Casimir bounds for Ni₉Mn₆ as a centred cube with capped faces and no cube edges

Sites 1…8, 15 are Ni²⁺ (s = 1); sites 9…14 are Mn²⁺ (s = 5/2). H = Σ J Sᵢ·Sⱼ over 32 bonds (model values, cm⁻¹):
J = −8 on 1–15, 2–15, 3–15, 4–15, 5–15, 6–15, 7–15, 8–15
J = 2 on 1–9, 1–11, 1–13, 2–10, 2–11, 2–13, 3–9, 3–12, 3–13, 4–10, 4–12, 4–13, 5–9, 5–11, 5–14, 6–10, 6–11, 6–14, 7–9, 7–12, 7–14, 8–10, 8–12, 8–14
Bound E₀, the lowest of its 9.2×10⁸ energies, by splitting H into solvable pieces.

Bounds are rounded outwards (lower ones down, upper ones up). Gaps, the slack and its shares come from the printed numbers.

If H is a sum of pieces, E₀ is at least the sum of their lowest eigenvalues. S(A) sums the spins on the sites A, so S(A)² = Σ s(s+1) + 2Σ Sᵢ·Sⱼ. Two such spins of sizes a and b, coupled to c (written a ⊗ b → c), have S(A)·S(B) = [c(c+1) − a(a+1) − b(b+1)]/2. Images are under the 48 symmetries generated by (3 5)(4 6)(11 13)(12 14), (2 3)(6 7)(9 11)(10 12) and (1 2)(3 4)(5 6)(7 8)(9 10).

Minimizing each bond, E₀ ≥ −24×2×1×(5/2 + 1) − 8×8×1×1 = −232. That would need S₁·S(9,11,13) = −3×3.5 = −10.5, below its minimum −8.5.

A star is a site with some of its neighbours. A linear program shares the couplings among stars:
  2 S₁·S(9,11,13) ≥ −2×1×(15/2 + 1) = −17 [8 images]
  −8 S₁·S₁₅ ≥ −8×1×1 = −8; likewise S₂·S₁₅, S₃·S₁₅, S₄·S₁₅, S₅·S₁₅, S₆·S₁₅, S₇·S₁₅ and S₈·S₁₅
So E₀ ≥ −8×17 − 8×8 = −200. Bicliques such as S(9,15)·S(1,3,5,7) gain nothing.

Any state's mean energy bounds E₀ from above. A collinear state with 9…14 down satisfies every bond and gives −8×8 − 24×5 = −184. In a coupled state Sᵢ acts as gᵢS(A) (projection theorem), with g = 1 at first. Joining A to B adds the energy K times the product S(A)·S(B), where K = Σ J gᵢgⱼ over the bonds between them:
  Align S(1,2,4,5,7,8,15) to 7: g = 1/7, inner bonds −6×8×1 = −48.
  Align S(9,12,13) to 15/2: g = 1/3.
  Align S(10,11,14) to 15/2: g = 1/3.
  S₃ with S(9,12,13), 1 ⊗ 15/2 → 13/2: product (48.75 − 2 − 63.75)/2 = −8.5, K = 3×2×(1/3) = 2, energy −17; g scales by (2 − 8.5)/48.75 = −2/15 and 17/15.
  S₆ with S(10,11,14), 1 ⊗ 15/2 → 13/2: product (48.75 − 2 − 63.75)/2 = −8.5, K = 3×2×(1/3) = 2, energy −17; g scales by (2 − 8.5)/48.75 = −2/15 and 17/15.
  S(3,9,12,13) with S(6,10,11,14), 13/2 ⊗ 13/2 → 13: product (182 − 48.75 − 48.75)/2 = 42.25, K = 0, energy 0; g scales by 1/2 and 1/2.
  S(1,2,4,5,7,8,15) with S(3,6,9…14), 7 ⊗ 13 → 6: product (42 − 56 − 182)/2 = −98, K = 18×2×(1/7)×(17/90) − 2×8×(−1/15)×(1/7) = 118/105, energy −1652/15.
So E₀ ≤ −48 − 2×17 − 1652/15 = −2882/15, with S = 6.

method | certified E₀ | relative gap to −196.23
32 bonds | ≥ −232.00 | 18%
+ 401 stars | ≥ −200.00 | 1.9%
+ 90 bicliques | ≥ −200.00 | 1.9%
+ mixtures of S(A)², S(B)², S(A)·S(B) on pairs, ≤ 6 connected sites, stars or bicliques (0.2 s) | ≥ −200.00 | 1.9%
SDP, ⟨O†O⟩ ≥ 0 for O linear in the spins (9 moments, <0.1 s) | ≥ −328.80 | 68%
SDP, O quadratic (201 moments, 0.4 s) | ≥ −196.40 | 0.087%
collinear | ≤ −184.00 | 6.2%
coupled | ≤ −192.13 | 2.1%
matrix-product state (80 multiplets kept, S = 6, 5 s) | ≤ −196.23 | 0

Uncertified ⟨Sᵢ·Sⱼ⟩, averaged over images, in the matrix-product state (coupled state in brackets): −2.78 (−2.69) on 1–9, 0.98 (0.98) on 1–15. The last split's slack, −196.23 + 200 = 3.77, divides among its pieces by how far their means in that state (from unrounded correlations) exceed their minima:
piece | mean | minimum | share with images
2 S₁·S(9,11,13) | −16.673 | −17 | 69%
−8 S₁·S₁₅ | −7.856 | −8 | 31%